A quantum dot of 16 unit cubes in four layers

Layer 1:
· · · ·
· · A ·
· B · ·
· · · ·

Layer 2:
· · · ·
· C D ·
E F · ·
G · · ·

Layer 3:
· H · ·
I J K ·
L M N O
· · · ·

Layer 4:
· P · ·
· · · ·
· · · ·
· · · ·

Layers are stacked along z, with x to the right and y up the page. Bound the lowest eigenvalue λ of the continuum −∇² in the union of A to P, with ψ = 0 on its surface. How is the kinetic energy shared between the directions?

Bounds, including the ranges in percent, are rounded outwards (lower ones down, upper ones up). Gaps and those ranges come from the printed bounds.

Enlarging the dot lowers λ, so the enclosing 4×4×4 box gives λ ≥ π²(1/16 + 1/16 + 1/16) ≥ 1.850. The ball of the same volume 16, with a radius just under 1.5632, lies lower too (Faber–Krahn), so λ ≥ π²/1.5632² ≥ 4.038. Along a wall-to-wall chord of length ℓ, the kinetic energy is at least π²/ℓ² per unit probability. Summed over the axis-parallel chords through a point, 1/ℓ² is 1/16 + 1/9 + 1/9 = 41/144 in M; 1/9 + 1/9 + 1/4 = 17/36 in J and K; 1/16 + 1/4 + 1/4 = 9/16 in L; 1/9 + 1/4 + 1/4 = 11/18 in F; 1/4 + 1/4 + 1/4 = 3/4 in C and E; 1/16 + 1/4 + 1 = 21/16 in N; and no less in A, B, D, G, H, I, O and P. So λ ≥ 41π²/144 ≥ 2.810.

A plane section, which costs at least its own lowest level (certified separately), can replace two of the chords. Each cube then pays for its section and for the chord normal to it.

normal | sections and their lower bounds | a cheapest cube | λ ≥
x | BCFHJMP 4.46; EGIL 8.58; ADKN 9.35; O 19.73 | M: 4.46 + π²/16 | 5.07
y | BEFLMNO 4.47; ACDIJK 4.48; HP 12.33; G 19.73 | M: 4.47 + π²/9 | 5.56
z | HIJKLMNO 3.21; CDEFG 8.12; A, B, P 19.73 | K: 3.21 + π²/9 | 4.30

The inscribed 3×2×1 box IJKLMN gives λ ≤ 49π²/36 ≤ 13.44. A better trial state mixes the normalized ground states of four boxes, each extended by zero: u₁ on IJKLMN (3×2×1, level 13.44), u₂ on CDJK (2×1×2, level 14.81), u₃ on CFJM (1×2×2, level 14.81) and u₄ on EFLM (2×1×2, level 14.81). Where they overlap, (∫uᵢuⱼ, ∫∇uᵢ·∇uⱼ) is (0.291, 1.77) for u₁u₂ and u₁u₄; (0.429, 2.60) for u₁u₃; (0.360, 2.67) for u₂u₃ and u₃u₄. These are rounded to the safe side, and ψ = 10u₁ + 5u₂ + 7u₃ + 5u₄ has ∫ψ² ≥ 367.66 and ∫|∇ψ|² ≤ 3901.99, so λ ≤ 10.62.

Hersch's method gives each shared face its own number p, and adds p∫ψ² over that face to the energy on one side and −p∫ψ² on the other, which changes nothing in total. Each cube then separates into intervals with these Robin coefficients at their ends (∞ at walls), and λ is at least the lowest cube's level. The table gives each interval's two coefficients and its ground state, with rounded constants and coordinates measured within the cube, and adds up the exact levels, each rounded down.

cube | x ends: ground state | y | z | level ≥
A | (∞, ∞): sin(πx) | (∞, ∞): sin(πy) | (∞, −3.5): sinh(3.49z) | 9.86 + 9.86 − 12.21 = 7.51
B | (∞, ∞): sin(πx) | (∞, ∞): sin(πy) | (∞, −3.5): sinh(3.49z) | 9.86 + 9.86 − 12.21 = 7.51
C | (∞, 1.6): sin(2.20x) | (−0.1, ∞): sin(1.50(1−y)) | (∞, −0.8): sin(0.759z) | 4.83 + 2.26 + 0.57 = 7.66
D | (−1.6, ∞): sinh(1.43(1−x)) | (∞, ∞): sin(πy) | (3.5, −0.9): sinh(0.545z + 0.16) | −2.04 + 9.86 − 0.30 = 7.52
E | (∞, −1.2): sinh(0.790x) | (3.5, ∞): sin(2.52(1−y)) | (∞, −0.2): sin(1.43z) | −0.63 + 6.34 + 2.05 = 7.76
F | (1.2, ∞): sin(2.09(1−x)) | (∞, 0.1): sin(1.63y) | (3.5, −0.5): sin(0.782z + 0.22) | 4.37 + 2.66 + 0.61 = 7.64
G | (∞, ∞): sin(πx) | (∞, −3.5): sinh(3.49y) | (∞, ∞): sin(πz) | 9.86 − 12.21 + 9.86 = 7.51
H | (∞, ∞): sin(πx) | (−2.9, ∞): sinh(2.88(1−y)) | (∞, 3.5): sin(2.52z) | 9.86 − 8.31 + 6.34 = 7.89
I | (∞, −1.7): sinh(1.55x) | (−0.9, ∞): sin(0.542(1−y)) | (∞, ∞): sin(πz) | −2.42 + 0.29 + 9.86 = 7.73
J | (1.7, 1.2): cos(1.51x − 0.84) | (0, 2.9): cos(1.18y) | (0.8, ∞): sin(1.96(1−z)) | 2.29 + 1.40 + 3.83 = 7.52
K | (−1.2, ∞): sinh(0.790(1−x)) | (1.1, ∞): sin(2.06(1−y)) | (0.9, ∞): sin(1.99(1−z)) | −0.63 + 4.24 + 3.97 = 7.58
L | (∞, −0.7): sin(0.921x) | (∞, 0.9): sin(1.99y) | (0.2, ∞): sin(1.69(1−z)) | 0.84 + 3.97 + 2.85 = 7.66
M | (0.7, 1.5): cos(1.33x − 0.48) | (∞, 0): sin(πy/2) | (0.5, ∞): sin(1.84(1−z)) | 1.76 + 2.46 + 3.37 = 7.59
N | (−1.5, 3.5): sinh(1.43(1−x) + 0.43) | (∞, −1.1): sinh(0.553y) | (∞, ∞): sin(πz) | −2.05 − 0.31 + 9.86 = 7.50
O | (−3.5, ∞): sinh(3.49(1−x)) | (∞, ∞): sin(πy) | (∞, ∞): sin(πz) | −12.21 + 9.86 + 9.86 = 7.51
P | (∞, ∞): sin(πx) | (∞, ∞): sin(πy) | (−3.5, ∞): sinh(3.49(1−z)) | 9.86 + 9.86 − 12.21 = 7.51

Hence λ ≥ 7.50, set by N, which beats the planes' 5.56. Subdividing tightens this. Each row below uses the optimal p on its grid for the lower bound, and Rayleigh–Ritz with piecewise triquadratic functions for the upper one. Graded parts grow as 1:3:5 from both ends.

parts per side | numbers p | functions | lower | upper | gap/upper | time
1 | 20 | 41 | 7.61 | 9.21 | 17% | 10 ms
2 equal | 272 | 627 | 8.06 | 8.96 | 10% | 60 ms
4 equal | 2624 | 6503 | 8.41 | 8.86 | 5.1% | 0.8 s
4 graded | 2624 | 6503 | 8.53 | 8.83 | 3.4% | 0.8 s
6 graded | 9360 | 23771 | 8.65 | 8.81 | 1.8% | 6.0 s

Let T be the ground state's kinetic energy along one axis. Multiplying that term by t is the same as dividing lengths along the axis by √t, and the new level is at most 8.81 + (t − 1)T.

axis | t | lower | upper | hence
x | 0.64 | 7.57 | 7.83 | T ≤ 3.45
x | 1.44 | 9.45 | 9.78 | T ≥ 1.45
y | 0.64 | 7.42 | 7.69 | T ≤ 3.87
y | 1.44 | 9.68 | 10.01 | T ≥ 1.97
z | 0.64 | 7.16 | 7.39 | T ≤ 4.59
z | 1.44 | 9.87 | 10.22 | T ≥ 2.40

With 8.65 ≤ λ ≤ 8.81, T is 16% to 40% of λ along x (the best trial state has 27.4%), 22% to 45% of λ along y (the best trial state has 32.8%) and 27% to 54% of λ along z (the best trial state has 39.8%).